Electrons at fillings 1/5, 3/8 and 4/7 of the n = 3 Landau level, between two metal gates

Spin-polarized electrons on the infinite plane are confined to the n = 3 Landau level, with ν particles per flux quantum. Lengths are in magnetic lengths ℓ, and energies in e²/ℓ. Metal planes lie at distance 1.5 on both sides. The pair potential is v(r) = Σⱼ (−1)ʲ/√(r² + 9j²), summed over all integers j, with transform v̂(k) = 2π tanh(1.5k)/k. The level's form factor is F = 1 − (3/2)x + (3/8)x² − (1/48)x³, with x = k². We bound ε, the least interaction energy per particle less the uniform mean field, in this projected model.

Bounds are rounded outwards: lower ones and their terms down, and upper ones (the trial states' energies) up. Gaps and percentages come from the printed numbers.

The guiding centres Rⱼ have a structure factor s = ⟨|Σⱼ exp(ik·Rⱼ)|²⟩/N ≥ 0, averaged over angles and without the mean density's peak. Write x = k² and [f] = ∫s f exp(−x/2) dx. A particle has on average aₘ = 2ν − 2(−1)ᵐ + [Lₘ] ≥ 0 partners of relative angular momentum m, with Laguerre's Lₘ(x). The statistics make aₘ = 0 for even m. Pairs of holes can't be negative in number either, so aₘ ≥ 8 − 4/ν for odd m. With U = (1 − (3/2)x + (3/8)x² − (1/48)x³)² v̂/(4π), ε = ε₀ + [U]/2, where ε₀ = −½∫U exp(−x/2) dx = −0.21764, rounded down. Since s ≥ 0, any W ≤ U has [W] ≤ [U]. A certificate is a W whose moment the constraints bound from below. Interval arithmetic proves each inequality for all x > 0.

Those are the pair constraints. For three-fermion operators O, ⟨O†O + OO†⟩ ≥ 0 gives matrix conditions on the same unknowns. T2 is for a pair with odd m and a hole with angular momentum j about it, up to some m + j. Its diagonal is aₘ/4 + [ψ] ≥ 1, where ψ = 2(i!/(i + l)!) xˡ Lᵢ⁽ˡ⁾(x)² exp(−x/2), i = min(m, j) and l = |m − j|. T1 is for three particles, up to some total angular momentum, and starts with 3a₁ + a₃ ≥ 16 − 16/(3ν).

ν = 1/5.
W = 0.0671L₀ + 0.0299L₂ + 0.0075L₃ + 0.0326L₄ + 0.0171L₅ + 0.0481L₆ + 0.01L₇ = 0.2123 − 0.6568x + 1.3505x²/2 − 1.6209x³/6 + 1.1896x⁴/24 − 0.5157x⁵/120 + 0.1181x⁶/720 − 0.01x⁷/5040 ≤ U

x | 0.5 | 0.9 | 2 | 4.1 | 7 | 9.9 | 15
U | 0.0647 | 0.0018 | 0.1527 | 0.0196 | 0.5647 | 1.149 | 7.141
W | 0.0219 | 0.0013 | 0.1043 | 0.0193 | 0.4857 | 1.148 | 5.806

So [W] = 0.2862 − 0.4246ν + 0.0075a₃ + 0.0171a₅ + 0.01a₇, and ε ≥ −0.21764 + 0.10064 = −0.11700.

ν = 3/8. Use T2 for m = 5 and j = 4, with ψ = (2/5)x(5 − 10x + 5x² − (5/6)x³ + (1/24)x⁴)² exp(−x/2). The optimum with pair constraints alone violates it, with a₅/4 + [ψ] = 0.709.
W = 0.0451L₀ + 0.0279L₂ + 0.0215L₄ + 0.007225L₅ + 0.0405L₆ + 0.0051L₇ + 0.0069ψ = 0.147325 − 0.456625x + 0.94375x²/2 − 1.14675x³/6 + 0.843625x⁴/24 − 0.357325x⁵/120 + 0.0762x⁶/720 − 0.0051x⁷/5040 + 0.0069ψ ≤ U

x | 0.5 | 0.8 | 2 | 4.7 | 7 | 10.3 | 15
U | 0.0647 | 0.0004 | 0.1527 | 0.0012 | 0.5647 | 1.028 | 7.141
W | 0.0166 | −0.0003 | 0.0684 | 0.0010 | 0.5057 | 1.027 | 7.117

So [W] = 0.25225 − 0.29465ν + 0.0055a₅ + 0.0051a₇ + 0.0069(a₅/4 + [ψ] − 1), and ε ≥ −0.21764 + 0.07087 = −0.14677.

ν = 4/7. Use T2 for m = 5 and j = 4, with ψ = (2/5)x(5 − 10x + 5x² − (5/6)x³ + (1/24)x⁴)² exp(−x/2). The optimum with pair constraints alone violates it, with a₅/4 + [ψ] = 0.682.
W = 0.0449L₀ + 0.0276L₂ + 0.0214L₄ + 0.007275L₅ + 0.0404L₆ + 0.0049L₇ + 0.0075ψ = 0.146475 − 0.453875x + 0.93765x²/2 − 1.13785x³/6 + 0.835275x⁴/24 − 0.352575x⁵/120 + 0.0747x⁶/720 − 0.0049x⁷/5040 + 0.0075ψ ≤ U

x | 0.5 | 0.9 | 2 | 4.6 | 7 | 10.2 | 15
U | 0.0647 | 0.0018 | 0.1527 | 0.00001 | 0.5647 | 1.063 | 7.141
W | 0.0167 | 0.0011 | 0.0684 | −0.0003 | 0.5026 | 1.062 | 7.125

So [W] = 0.09465 + 0.0054(a₅ − 1) + 0.0049(a₇ − 1) + 0.0075(a₅/4 + [ψ] − 1), and ε ≥ −0.21764 + 0.04732 = −0.17032.

Upper bounds come from Hartree–Fock states. Uniform occupation gives νε₀, and each density wave adds its direct energy less its exchange. Laughlin's 1/p state has aₘ = 0 for m < p, so its energy is at most the largest that the constraints then allow. One crystal that converged poorly is left out.

State | ν = 1/5 | ν = 3/8 | ν = 4/7
uniform occupation | −0.0435 | −0.0816 | −0.1243
stripes | −0.0839 (period 6.9) | −0.1225 (period 7.1) | −0.1533 (period 7.2)
triangular Wigner crystal | −0.0741 | −0.0985 | −0.1390 (of holes)
triangular crystal of 2-particle bubbles | −0.0946 | −0.1070 | −0.1379 (of holes)
triangular crystal of 3-particle bubbles | −0.0767 | −0.1229 | −0.1496 (of holes)
Laughlin fluid | −0.0032 (1/5) | – | –
triangular crystal of 4-particle bubbles | – | −0.1232 | −0.1529 (of holes)
triangular crystal of 5-particle bubbles | – | −0.1144 | −0.1499 (of holes)
domains of Laughlin's 1/3 and 2/3 | – | −0.0527 | −0.0956

Optimized lower bounds follow, first from the pair constraints up to a given m, and last with one group of them left out.

Constraints | ν = 1/5 | ν = 3/8 | ν = 4/7 | Time
s ≥ 0 alone | −0.2177 | −0.2177 | −0.2177 | –
m ≤ 1 | −0.2177 | −0.2177 | −0.2177 | 0.04 s
m ≤ 3 | −0.2177 | −0.2177 | −0.2177 | 0.04 s
m ≤ 5 | −0.2177 | −0.2177 | −0.2177 | 0.04 s
m ≤ 7 | −0.1168 | −0.1477 | −0.1712 | 0.08 s
m ≤ 11 | −0.1069 | −0.1465 | −0.1709 | 0.1 s
m ≤ 15 | −0.1068 | −0.1464 | −0.1708 | 0.2 s
m ≤ 19 | −0.1066 | −0.1464 | −0.1708 | 0.2 s
pairs and T1 to 15 | −0.1066 | −0.1443 | −0.1646 | 0.2 s
pairs and T2 to 4 | −0.1066 | −0.1462 | −0.1708 | 0.2 s
pairs and T2 to 10 | −0.1064 | −0.1389 | −0.1638 | 0.8 s
pairs and T1 to 15 and T2 to 16 | −0.1058 | −0.1373 | −0.1624 | 1.4 s
m ≤ 19 without the statistics' zeros | −0.1069 | −0.1465 | −0.1709 | –
m ≤ 19 without aₘ ≥ 0 | −0.1340 | −0.1523 | −0.1708 | –
m ≤ 19 without hole pairs | – | – | −0.1728 | –

With gaps relative to the best trial state's gain over uniform occupation:
At ν = 1/5, −0.1058 ≤ ε ≤ −0.0946 (22%); T1 and T2 close 6.7% of the gap that pairs leave.
At ν = 3/8, −0.1373 ≤ ε ≤ −0.1232 (34%); T1 and T2 close 39% of the gap that pairs leave.
At ν = 4/7, −0.1624 ≤ ε ≤ −0.1533 (31%); T1 and T2 close 48% of the gap that pairs leave.

The first amplitudes at the relaxations' optima are uncertified, and 0 means under 0.0005.

m | 1 | 3 | 5 | 7
pseudopotential Vₘ | 0.0695 | 0.0603 | 0.0595 | 0.0409
ν = 1/5: aₘ with pair constraints | 0.63 | 0 | 0 | 0
with T1 and T2 | 0.67 | 0 | 0 | 0
in the best trial state | 1.00 | 0.005 | 0.04 | 0.20
ν = 3/8: aₘ with pair constraints | 2.03 | 0.49 | 0 | 0
with T1 and T2 | 1.67 | 0.90 | 0.38 | 0.14
in the best trial state | 1.82 | 0.97 | 0.72 | 0.84
ν = 4/7: aₘ with pair constraints | 2.50 | 1.98 | 1.00 | 1.00
with T1 and T2 | 2.37 | 1.88 | 1.57 | 1.32
in the best trial state | 2.46 | 1.83 | 1.76 | 1.94